Cutting an open sawtooth chain of 6 triangles into fragments: lower bounds in the Hubbard model

The 13 sites have one orbital each, and the 18 bonds are 1–2–…–7, 1–8, 2–8, 2–9, 3–9, 3–10, 4–10, 4–11, 5–11, 5–12, 6–12, 6–13 and 7–13. The Hamiltonian is H = −t Σ hᵢⱼ + U Σ nᵢ↑nᵢ↓, where hᵢⱼ = Σσ (c†ᵢσ cⱼσ + h.c.) hops along a bond. Here t = 1 and U = 2, so energies are in units of t.

We bound E₀, the lowest energy of this finite lattice model with 14 electrons, using interacting pieces of at most five sites.

Bounds are rounded outwards (lower ones down, upper ones up, after a tiny safety margin that can shift even round values), unless marked “about”. Gaps and percentages come from the printed numbers.

From above, the best determinant found, which breaks spin symmetry with |n↑ − n↓| up to 0.59, gives −10.056 and a matrix-product state of bond dimension 200 gives E₀ ≤ −10.629, with a hopping energy of −16.5. For a lower bound, put xᵢ = nᵢ − 1 and qᵢ = xᵢ²/2. Since Σxᵢ = 1, the on-site terms equal 2Σqᵢ + 1, and any multiple μ(Σxᵢ − 1) can be subtracted. If H is cut into pieces, E₀ is at least the sum of their lowest eigenvalues, each taken over all electron numbers N and spins S (Anderson's bound).

Start with the bonds. Each term is shared equally among those of the 18 pieces that contain it. Here μ = 2.4, which leaves a constant of 3.4. Like pieces share a row.

piece | how many | N, S | energy ≥
−h₁₂ + q₁ + 0.5q₂ − 1.2x₁ − 0.6x₂ | 12 | 2, 0 | −1.721
−h₁₈ + q₁ + q₈ − 1.2(x₁ + x₈) | 2 | 3, 1/2 | −1.701
−h₂₃ + 0.5(q₂ + q₃) − 0.6(x₂ + x₃) | 4 | 2, 0 | −1.766

So E₀ ≥ 3.4 − 12×1.721 − 2×1.701 − 4×1.766 = −27.718. The pieces' ground states disagree: ⟨q₁⟩ is 0.220 in {1, 2} but 0.250 in {1, 8} (the symmetry-averaged trial state has 0.161). Moving a little of a term to the piece where it contributes the higher energy raises the sum.

The next table tunes the shares, then adds a free-electron piece that spans the whole graph (its minimum is −Σ|one-electron levels|), and then lets overlapping pieces trade terms Sᵢ·Sⱼ, xᵢxⱼ and longer hops that cancel in the sum. Each entry has its own tuned μ. A piece that lies inside a larger one is dropped.

pieces | how many | sites in each | equal | tuned | free piece | trades | gap/hopping energy | seconds
bonds | 18 | 2 | −27.552 | −26.997 | −14.166 | −14.166 | 21% | 0.5
stars (a site and its neighbours) | 5 | 5 | −11.330 | −10.907 | −10.907 | −10.765 | 0.82% | 1.4
connected triples | 26 | 3 | −18.331 | −11.718 | −11.312 | −11.311 | 4.1% | 2.2
triangles | 6 | 3 | −12.012 | −11.969 | −11.312 | −11.312 | 4.1% | 0.4
connected sets of four | 36 | 4 | −17.768 | −11.246 | −11.223 | −11.008 | 2.3% | 5.7

For the stars, the three steps remove 60%, 0% and 20% of the equal shares' gap. Without the free piece, the tuned bonds do worse than simply dropping U, which gives about −17.23.

Here is a whole certificate on the stars, with the shares from the column “tuned” rounded. Here μ = 0.87, which leaves a constant of 1.87. Copies are images under the symmetries of H. A piece's slack is its mean in the symmetry-averaged trial state less its bound.

piece | copies | N, S | energy ≥ | slack
−(h₁₂ + h₁₈ + h₂₈) − 0.51h₂₃ − 0.63h₂₉ − 0.35h₃₉ + 2(q₁ + q₈) + 1.78q₂ + 0.29q₃ + 0.94q₉ − 0.87(x₁ + x₈) − 0.64x₂ − 0.21x₃ − 0.41x₉ | 2 | 5, 1/2 | −3.095 | 0.044
−0.49h₂₃ − 0.37h₂₉ − 0.52h₃₄ − 0.65(h₃₉ + h₃,₁₀) − 0.4h₄,₁₀ + 0.22q₂ + 1.42q₃ + 0.34q₄ + 1.06q₉ + 1.05q₁₀ − 0.23x₂ − 0.44x₃ − 0.25x₄ − 0.46(x₉ + x₁₀) | 2 | 4, 0 | −2.255 | 0.067
−0.48(h₃₄ + h₄₅) − 0.35(h₃,₁₀ + h₅,₁₁) − 0.6(h₄,₁₀ + h₄,₁₁) + 0.29(q₃ + q₅) + 1.32q₄ + 0.95(q₁₀ + q₁₁) − 0.22(x₃ + x₅) − 0.37x₄ − 0.41(x₁₀ + x₁₁) | 1 | 4, 0 | −2.086 | 0.064

So E₀ ≥ 1.87 − 2×3.095 − 2×2.255 − 2.086 = −10.916. The slacks of all copies add up to 0.286, which is this certificate's gap up to rounding, and 47% of that lies in the piece on {2, 3, 4, 9, 10} and its image. The best entry in the table of all the cuts gives −10.765 ≤ E₀ ≤ −10.629.